H₅⁴⁺ as a square pyramid: a two-sided bound from Temple's inequality, with the next level bounded by Sturmians

An electron moves around these fixed nuclei, with positions (x, y, z) in bohr:
  1: charge 1 at (0, 0, 1.57)
  2: charge 1 at (1.98, 0, −0.39)
  3: charge 1 at (0, 1.98, −0.39)
  4: charge 1 at (−1.98, 0, −0.39)
  5: charge 1 at (0, −1.98, −0.39)
E is the ground-state energy. In atomic units, without the constant repulsion between the nuclei, H = −∇²/2 + V, where V is the sum over the nuclei of −(charge)/(distance from the nucleus). Write Δ for ∇².
A variational calculation with many Gaussians gives E ≈ −2.1673 (computed). It guides the search, but the proof does not rely on it. The task is to bound E from both sides, without a basis set. Proved bounds are rounded outwards at each step, and the window comes from the printed bounds.

Let E₁ be the next level among states that are even in x and y, as the lowest one is. On these states (H − E)(H − E₁) ≥ 0, as no level lies between. For a trial state with mean ⟨H⟩ < E₁ and variance σ² = ⟨H²⟩ − ⟨H⟩², that gives
  ⟨H⟩ − σ²/(E₁ − ⟨H⟩) ≤ E ≤ ⟨H⟩ (Temple's inequality).
E₁ may be replaced by a proved lower bound that is still above ⟨H⟩, but not by a variational estimate, which is too high. So first bound E₁ from below.

Let T = (k² − ∇²)/2. By the Birman–Schwinger principle, H has as many levels below −k²/2 as −kT⁻¹V has eigenvalues above k. For one nucleus of charge Z, that operator's eigenvalues are Z/n, and its eigenfunctions are the Sturmians of shell n, which are hydrogen-like orbitals that all have the exponent k. Keep the shells n ≤ N on each nucleus, and raise its other eigenvalues to Z/(N + 1). In the inner product ⟨f|T|g⟩, that gives
  −kT⁻¹V ≤ C + F,
where the number C is the sum of Z/(N + 1) over the nuclei, and F is the sum of Z(1/n − 1/(N + 1)) times the projection on each shell that is kept. F has finite rank, so its eigenvalues are those of a small matrix of the Sturmians' overlaps. These are polynomials times exponentials, such as (1 + kR) exp(−kR) for two 1s Sturmians a distance R apart. If C plus F's second largest eigenvalue on these states is at most k, then E₁ ≥ −k²/2. Each step tries one more shell on each group of nuclei, up to N = 3, and keeps the best if it gains enough. Here are the smallest such k, rounded up, as shells are added, where N is listed for the groups of nuclei {1} and {2, 3, 4, 5}:
  N | size of the matrix | C | k | F's two largest eigenvalues | −k²/2, rounded down
  1, 1 | 3 | 2.500 | 3 | 0.504, 0.499 | −4.500
  2, 1 | 5 | 2.333 | 2.84 | 0.667, 0.504 | −4.033
  1, 2 | 9 | 1.833 | 2.5 | 0.679, 0.658 | −3.125 (kept)
  2, 2 | 11 | 1.667 | 2.33 | 0.700, 0.659 | −2.715
  1, 3 | 21 | 1.500 | 2.25 | 0.803, 0.741 | −2.532 (kept)
  2, 3 | 23 | 1.333 | 2.08 | 0.874, 0.738 | −2.164 (kept)
  3, 3 | 27 | 1.250 | 2.01 | 0.957, 0.758 | −2.021 (kept)
At k = 2.01, the condition was verified in interval arithmetic, which proves E₁ ≥ −2.021.

Terms that are alike share a coefficient, and are written as sums:
  Σ is over all the nuclei
  Σ_A is over nucleus 1
  Σ_B is over nuclei 2, 3, 4 and 5
  Σ_K is over the pairs (1, 2), (1, 3), (1, 4) and (1, 5), 2.8 apart
  Σ_L is over the pairs (2, 3), (2, 5), (3, 4) and (4, 5), 2.8 apart
  Σ_M is over the pairs (2, 4) and (3, 5), 4.0 apart
  Σ_T is over the triples (1, 2, 3), (1, 2, 5), (1, 3, 4) and (1, 4, 5)
Inside a sum, a, b and d are the electron's distances from the first, second and third nucleus. So |∇a| = 1 and Δa = 2/a, and c = ∇a·∇b is the cosine of the angle between the directions to the two nuclei. Also r² = x² + y² + z².

Now take ψ = P, with P a combination of Slater-like functions, so that Hψ = VP − ΔP/2. The variance is the mean square of Hψ/ψ − ⟨H⟩, the deviation of the local energy. The tables of regions show where that is large, but do not steer the search. Each round scans a fixed list of functions, with exponents and constants sized from the variational calculation, skipping any that are nearly combinations of those in use. Of the candidates that do not raise ⟨H⟩ too far, it keeps the one that gives the least σ². The others shown are sampled afterwards, favouring a low σ² or ⟨H⟩ but leaving out near-ties with the one kept. These rounds are only computed, and the last state is then treated rigorously.

Using the computed E, draw an exponent at random near 0.9√(−2E), and round it. Start with equal orbitals on all the nuclei, P = Σ(exp(−1.8a)).
Then ⟨H⟩ ≈ −1.850 and σ² ≈ 1.7. As ⟨H⟩ is above −2.021, this gives no lower bound yet.

Round 1. The variance comes from these regions:
  region | probability | share of σ² | mean deviation there
  within 1 of nucleus 1 | 13% | 17% | 0.3
  within 1 of nucleus 2, 3, 4 or 5 | 49% | 70% | 0.5
  elsewhere | 38% | 13% | −0.7
Some of the candidates have these Laplacians:
  f = exp(−1.8√(5 + r²)), Δf = (3.24r²/(5 + r²) + 1.8r²/((5 + r²)√(5 + r²)) − 5.4/√(5 + r²)) exp(−1.8√(5 + r²)).
  f = Σ_K((a + b) exp(−0.9a − 0.9b)), Δf = Σ_K((2/a − 1.8(a + b)/a + 2/b − 1.8(a + b)/b − 3.6(1 + c) + 1.62(1 + c)(a + b)) exp(−0.9a − 0.9b)).
With the coefficients that minimize σ² for each of the 90 candidates, the results include:
  function | its coefficient | ⟨H⟩ | σ²
  Σ_T(exp(−0.6a − 0.6b − 0.6d)) | 15 | −2.1594 | 0.0153
  exp(−1.8√(5 + r²)) | 95 | −2.1403 | 0.0654
  Σ_K((a + b) exp(−0.9a − 0.9b)) | 2.7 | −2.1382 | 0.0326
Keep Σ_T(exp(−0.6a − 0.6b − 0.6d)). Rounded, P = Σ(exp(−1.8a)) + 15 Σ_T(exp(−0.6a − 0.6b − 0.6d)).
Then ⟨H⟩ ≈ −2.159 and σ² ≈ 0.015. Temple's correction is about 0.015/0.14 ≈ 0.11.

Round 2. The variance comes from these regions:
  region | probability | share of σ² | mean deviation there
  within 1 of nucleus 1 | 13% | 23% | −0.07
  within 1 of nucleus 2, 3, 4 or 5 | 22% | 28% | −0.03
  elsewhere | 65% | 49% | 0.02
Some of the candidates have these Laplacians:
  f = Σ_L(ab exp(−1.5a − 1.5b)), Δf = Σ_L((2a/b + 2b/a − 6a − 6b + 2c + 4.5ab − 3ac − 3bc + 4.5abc) exp(−1.5a − 1.5b)).
  f = Σ_M(ab exp(−0.9a − 0.9b)), Δf = Σ_M((2a/b + 2b/a − 1.8a(2 + c) − 1.8b(2 + c) + 2c + 1.62ab(1 + c)) exp(−0.9a − 0.9b)).
  f = z² exp(−1.8√(5 + r²))/(5 + r²), Δf = (2/(5 + r²) − 12.6z²/((5 + r²)√(5 + r²)) − 14z²/(5 + r²)² + 3.24r²z²/(5 + r²)² + 9r²z²/((5 + r²)²√(5 + r²)) + 8r²z²/(5 + r²)³) exp(−1.8√(5 + r²)).
  f = Σ_B(a exp(−1.8a)), Δf = Σ_B((2/a − 7.2 + 3.24a) exp(−1.8a)).
With the coefficients that minimize σ² for each of the 89 candidates, the results include:
  function | its coefficient | ⟨H⟩ | σ²
  Σ_L(ab exp(−1.5a − 1.5b)) | 4.7 | −2.1631 | 0.00761
  Σ_M(ab exp(−0.9a − 0.9b)) | 1.3 | −2.1634 | 0.00974
  z² exp(−1.8√(5 + r²))/(5 + r²) | 47 | −2.1620 | 0.0134
  Σ_B(a exp(−1.8a)) | 0.42 | −2.1627 | 0.00701
Keep Σ_B(a exp(−1.8a)). Rounded, P = Σ(exp(−1.8a)) + 10 Σ_T(exp(−0.6a − 0.6b − 0.6d)) + 0.4 Σ_B(a exp(−1.8a)).
Then ⟨H⟩ ≈ −2.163 and σ² ≈ 0.0071. Temple's correction is about 0.0071/0.14 ≈ 0.051.

Round 3. The variance comes from these regions:
  region | probability | share of σ² | mean deviation there
  within 1 of nucleus 1 | 12% | 24% | −0.07
  within 1 of nucleus 2, 3, 4 or 5 | 24% | 13% | 0.03
  elsewhere | 64% | 63% | within ±0.005
Some of the candidates have these Laplacians:
  f = Σ_M((a − b)² exp(−0.9a − 0.9b)), Δf = Σ_M((4(a − b)/a − 1.8(a − b)²/a − 4(a − b)/b − 1.8(a − b)²/b + 4(1 − c) + 1.62(1 + c)(a − b)²) exp(−0.9a − 0.9b)).
  f = Σ_A(a² exp(−3a)), Δf = Σ_A((6 − 18a + 9a²) exp(−3a)).
  f = Σ_M(exp(−0.9a − 0.9b)), Δf = Σ_M((−1.8/a − 1.8/b + 1.62(1 + c)) exp(−0.9a − 0.9b)).
  f = z exp(−1.8√(5 + r²))/(5 + r²), Δf = (−9z/((5 + r²)√(5 + r²)) − 10z/(5 + r²)² + 3.24r²z/(5 + r²)² + 9r²z/((5 + r²)²√(5 + r²)) + 8r²z/(5 + r²)³) exp(−1.8√(5 + r²)).
With the coefficients that minimize σ² for each of the 88 candidates, the results include:
  function | its coefficient | ⟨H⟩ | σ²
  Σ_M((a − b)² exp(−0.9a − 0.9b)) | −0.19 | −2.1631 | 0.00685
  Σ_A(a² exp(−3a)) | 0.46 | −2.1628 | 0.00669
  z² exp(−1.8√(5 + r²))/(5 + r²) | 40 | −2.1647 | 0.00482
  Σ_M(exp(−0.9a − 0.9b)) | 6.9 | −2.1635 | 0.00400
  z exp(−1.8√(5 + r²))/(5 + r²) | −69 | −2.1643 | 0.00454
  Σ_T(abd exp(−0.6a − 0.6b − 0.6d)) | 0.025 | −2.1627 | 0.00689
Keep Σ_M(exp(−0.9a − 0.9b)). Rounded, P = Σ(exp(−1.8a)) + 9 Σ_T(exp(−0.6a − 0.6b − 0.6d)) + 0.4 Σ_B(a exp(−1.8a)) + 7 Σ_M(exp(−0.9a − 0.9b)).
Then ⟨H⟩ ≈ −2.164 and σ² ≈ 0.0041. Temple's correction is about 0.0041/0.14 ≈ 0.029.

Round 4. The variance comes from these regions:
  region | probability | share of σ² | mean deviation there
  within 1 of nucleus 1 | 10% | 53% | −0.12
  within 1 of nucleus 2, 3, 4 or 5 | 25% | 8% | 0.017
  elsewhere | 65% | 39% | 0.012
Some of the candidates have these Laplacians:
  f = Σ_K((a² − b²) exp(−3a)), Δf = Σ_K((−18a + 6b²/a + 9a² − 9b² + 12bc) exp(−3a)).
  f = Σ_B(exp(−1.8a)/(5 + a)), Δf = Σ_B((−3.6/(a(5 + a)) + 3.24/(5 + a) − 2/(a(5 + a)²) + 3.6/(5 + a)² + 2/(5 + a)³) exp(−1.8a)).
  f = exp(−3√(5 + r²)), Δf = (9r²/(5 + r²) + 3r²/((5 + r²)√(5 + r²)) − 9/√(5 + r²)) exp(−3√(5 + r²)).
  f = Σ_K((a − b)² exp(−0.9a − 0.9b)), Δf = Σ_K((4(a − b)/a − 1.8(a − b)²/a − 4(a − b)/b − 1.8(a − b)²/b + 4(1 − c) + 1.62(1 + c)(a − b)²) exp(−0.9a − 0.9b)).
With the coefficients that minimize σ² for each of the 87 candidates, the results include:
  function | its coefficient | ⟨H⟩ | σ²
  Σ_K((a + b) exp(−0.9a − 0.9b)) | 0.44 | −2.1648 | 0.00291
  z² exp(−1.8√(5 + r²))/(5 + r²) | 32 | −2.1650 | 0.00275
  Σ_K((a² − b²) exp(−3a)) | 0.0020 | −2.1630 | 0.00383
  Σ_B(exp(−1.8a)/(5 + a)) | −0.48 | −2.1642 | 0.00388
  exp(−3√(5 + r²)) | −78 | −2.1634 | 0.00379
  Σ_K((a − b)² exp(−0.9a − 0.9b)) | 0.18 | −2.1653 | 0.00322
Keep z² exp(−1.8√(5 + r²))/(5 + r²). Rounded, P = Σ(exp(−1.8a)) + 8.5 Σ_T(exp(−0.6a − 0.6b − 0.6d)) + 0.4 Σ_B(a exp(−1.8a)) + 6 Σ_M(exp(−0.9a − 0.9b)) + 30z² exp(−1.8√(5 + r²))/(5 + r²).
Then ⟨H⟩ ≈ −2.165 and σ² ≈ 0.0028. Temple's correction is about 0.0028/0.14 ≈ 0.020.

Round 5. The variance comes from these regions:
  region | probability | share of σ² | mean deviation there
  within 1 of nucleus 1 | 10% | 54% | −0.09
  within 1 of nucleus 2, 3, 4 or 5 | 25% | 11% | 0.015
  in between | 65% | 34% | 0.009
  over 3 from every nucleus | under 0.5% | 1% | 0.12
Some of the candidates have these Laplacians:
  f = Σ_K(exp(−1.44a − 0.36b)), Δf = Σ_K((−2.88/a − 0.72/b + 0.1296(17 + 8c)) exp(−1.44a − 0.36b)).
  f = Σ_M(b exp(−1.8a) + a exp(−1.8b)), Δf = Σ_M((2/b − 3.6b/a + 3.24b − 3.6c) exp(−1.8a) + (2/a − 3.6a/b + 3.24a − 3.6c) exp(−1.8b)).
  f = Σ_K(exp(−1.8a − 0.9b)), Δf = Σ_K((−3.6/a − 1.8/b + 4.05 + 3.24c) exp(−1.8a − 0.9b)).
  f = Σ_L(exp(−0.9a − 1.8b) + exp(−1.8a − 0.9b)), Δf = Σ_L((−1.8/a − 3.6/b + 4.05 + 3.24c) exp(−0.9a − 1.8b) + (−3.6/a − 1.8/b + 4.05 + 3.24c) exp(−1.8a − 0.9b)).
With the coefficients that minimize σ² for each of the 86 candidates, the results include:
  function | its coefficient | ⟨H⟩ | σ²
  Σ_K(exp(−1.44a − 0.36b)) | 0.23 | −2.16630 | 0.00214
  Σ_M(b exp(−1.8a) + a exp(−1.8b)) | −0.038 | −2.16602 | 0.00235
  Σ_K((a − b)² exp(−0.9a − 0.9b)) | 0.19 | −2.16648 | 0.00187
  Σ_K(exp(−1.8a − 0.9b)) | 0.22 | −2.16527 | 0.00269
  Σ_L(exp(−0.9a − 1.8b) + exp(−1.8a − 0.9b)) | no gain (meaning under about 1%)
Keep Σ_K((a − b)² exp(−0.9a − 0.9b)). Rounded, P = Σ(exp(−1.8a)) + 11 Σ_T(exp(−0.6a − 0.6b − 0.6d)) + 0.4 Σ_B(a exp(−1.8a)) + 7 Σ_M(exp(−0.9a − 0.9b)) + 40z² exp(−1.8√(5 + r²))/(5 + r²) + 0.2 Σ_K((a − b)² exp(−0.9a − 0.9b)).
Then ⟨H⟩ ≈ −2.167 and σ² ≈ 0.0019. Temple's correction is about 0.0019/0.15 ≈ 0.013.

Round 6. The variance comes from these regions:
  region | probability | share of σ² | mean deviation there
  within 1 of nucleus 1 | 12% | 50% | −0.03
  within 1 of nucleus 2, 3, 4 or 5 | 23% | 11% | 0.004
  in between | 65% | 38% | 0.003
  over 3 from every nucleus | under 0.5% | 1% | 0.11
Some of the candidates have these Laplacians:
  f = Σ_M(exp(−0.9a − 1.8b) + exp(−1.8a − 0.9b)), Δf = Σ_M((−1.8/a − 3.6/b + 4.05 + 3.24c) exp(−0.9a − 1.8b) + (−3.6/a − 1.8/b + 4.05 + 3.24c) exp(−1.8a − 0.9b)).
  f = Σ_K((a² − b²) exp(−6a)), Δf = Σ_K((−36a + 12b²/a + 36a² − 36b² + 24bc) exp(−6a)).
  f = Σ_A(a exp(−1.8a)), Δf = Σ_A((2/a − 7.2 + 3.24a) exp(−1.8a)).
  f = Σ_A(a exp(−6a)), Δf = Σ_A((2/a − 24 + 36a) exp(−6a)).
  f = Σ_K(exp(−3a − 3b)), Δf = Σ_K((−6/a − 6/b + 18 + 18c) exp(−3a − 3b)).
With the coefficients that minimize σ² for each of the 85 candidates, the results include:
  function | its coefficient | ⟨H⟩ | σ²
  Σ_M(exp(−0.9a − 1.8b) + exp(−1.8a − 0.9b)) | no gain
  Σ_K((a² − b²) exp(−6a)) | 0.0026 | −2.16662 | 0.00134
  Σ_A(a exp(−1.8a)) | 0.51 | −2.16706 | 7.53×10⁻⁴
  Σ_A(a exp(−6a)) | 0.25 | −2.16651 | 0.00167
  Σ_K(exp(−3a − 3b)) | −160 | −2.16698 | 9.37×10⁻⁴
Keep Σ_A(a exp(−1.8a)). Rounded, P = Σ(exp(−1.8a)) + 11 Σ_T(exp(−0.6a − 0.6b − 0.6d)) + 0.43 Σ_B(a exp(−1.8a)) + 9 Σ_M(exp(−0.9a − 0.9b)) + 20z² exp(−1.8√(5 + r²))/(5 + r²) + 0.34 Σ_K((a − b)² exp(−0.9a − 0.9b)) + 0.5 Σ_A(a exp(−1.8a)).
Then ⟨H⟩ ≈ −2.1670 and σ² ≈ 7.7×10⁻⁴. Temple's correction is about 7.7×10⁻⁴/0.15 ≈ 0.0051.
One more round still finds a gain, but only six rounds were planned, so stop here.

For the last state kept, integration with interval arithmetic on boxes, with separate bounds at the nuclei and far away, gives −2.16733 ≤ ⟨H⟩ ≤ −2.16675 and σ² ≤ 7.85×10⁻⁴. Temple's correction is at most 7.85×10⁻⁴/0.145 ≤ 0.00542, which proves −2.17275 ≤ E ≤ −2.16675, a window of 0.0060.